Three electrons in a tilted lattice of three wells, in one dimension

Three electrons (ħ = m = 1) move in the continuum between hard walls at x = ±3, in the potential v(x) = −2 cos(πx) + 0.5x. They have the softened Coulomb repulsion w(r) = 1/√(r² + 0.0625). E is the lowest doublet, and E′ the lowest quartet.

Bounds, including those on w, one-electron levels and Onsager's cost, are rounded outwards (lower ones down, upper ones up). Gaps come from the printed numbers.

The lowest one-electron levels are:
orbital | free wavenumber | energy to first order in v | certified at least
1 | (1/6)π | 0.137 + 0 | −1.008
2 | (1/3)π | 0.548 + 0 | −0.150
3 | (1/2)π | 1.234 − 1.000 | 0.940
4 | (2/3)π | 2.193 + 0 | 2.326
Dropping w gives E ≥ −2 × 1.008 − 0.150 = −2.166, and w ≥ w(6) ≥ 0.166 for each of three pairs raises that to −1.668.

Onsager: w is positive definite, so the three electrons with countercharges 1, 0.7 and 0.4 at −2, −0.25 and 1.75 have energy ≥ 0, self-terms included. In place of their repulsion, v gains w(|x + 2|) + 0.7w(|x + 0.25|) + 0.4w(|x − 1.75|), at a cost of ½(3 + 1² + 0.7² + 0.4²)w(0) + 0.7w(1.75) + 0.28w(2) + 0.4w(3.75) ≤ 9.942. The new levels give E ≥ 2 × 2.098 + 2.358 − 9.942 = −3.388, worse than dropping w.

A preliminary trial state gives E ≤ 1.07. Bazley's inequality w ≥ P[P(w + c)⁻¹P]⁻¹P − c holds for any projection P and shift c > 0. If P keeps the orbital products with energy under the cutoff 1.07 + 3c, all others stay at or above 1.07, and a finite matrix gives the bound. Projected singly, the pairs in the orbitals (1,1,2), even or odd under exchange, would trade means for harmonic means:
pair | number | ⟨w⟩ | 1/⟨1/(w + 0.02)⟩ − 0.02
(1,1) even | 1 | 2.318 | 1.743
(1,2) odd | 1.5 | 0.684 − 0.112 ≈ 0.572 | 0.513
(1,2) even | 0.5 | 0.684 + 0.112 ≈ 0.796 | 0.562
First order is about −2.166 + 2.318 + 1.5 × 0.572 + 0.5 × 0.796 ≈ 1.408. The cutoff 1.13 keeps eight doublets and gives 0.835. The best trial state's main configurations in the first eight orbitals have these uncertified weights.
orbitals | energy | in that matrix's lowest state | in the best trial state
(1,2,3) | −1.008 − 0.150 + 0.940 = −0.218 | 0.0670 | 0.5367
(1,1,3) | −2 × 1.008 + 0.940 = −1.076 | 0.0790 | 0.2060
(1,1,2) | −2 × 1.008 − 0.150 = −2.166 | 0.8394 | 0.1640
(1,2,2) | −1.008 − 2 × 0.150 = −1.308 | 0.0056 | 0.0612
(2,2,3) | −2 × 0.150 + 0.940 = 0.640 | 0.0027 | 0.0176
(1,2,4) | −1.008 − 0.150 + 2.326 = 1.168 | left out | 0.0039
(1,3,3) | −1.008 + 2 × 0.940 = 0.872 | 0.0006 | 0.0035
all others | – | 0.0057 | 0.0071

Rayleigh–Ritz gives upper bounds, and gaps are relative to w's effect, 3.23.
c | cutoff | states | lower | upper | gap | time
0.02 | 1.13 | 8 | 0.83 | 1.12 | 9.0% | 20 ms
0.7 | 3.17 | 20 | 0.97 | 1.09 | 3.7% | 30 ms
2 | 7.07 | 55 | 1.039 | 1.066 | 0.84% | 30 ms
5 | 16.07 | 186 | 1.0559 | 1.0612 | 0.16% | 50 ms
10 | 31.07 | 517 | 1.0590 | 1.0602 | 0.037% | 0.14 s
20 | 61.07 | 1476 | 1.05977 | 1.05994 | 0.0053% | 1.3 s
At the fixed cutoff 31.07, c = 0.5 gives 1.05468, c = 5 gives 1.05827, c = 10 gives 1.05905 and c = 11 gives only the omitted states' 31.07 − 3 × 11 = −1.93. Altogether 1.05977 ≤ E ≤ 1.05994.

The same method encloses the other state.
state | bound without w | main orbitals and weight | lower | upper | minus E
lowest quartet | −0.218 | (1,2,3), 99% | 1.1807566 | 1.1807602 | [0.1208166, 0.1209902]

Other repulsions give:
w | E | E′ − E
0.1/√(r² + 0.0625) | [−1.80903, −1.80892] | [1.73432, 1.73444]
0.25/√(r² + 0.0625) | [−1.28171, −1.28113] | [1.41866, 1.41926]
0.5/√(r² + 0.0625) | [−0.4205, −0.4184] | [0.90663, 0.90875]
1.5/√(r² + 0.0625) | [1.81408, 1.81434] | [0.04925, 0.04954]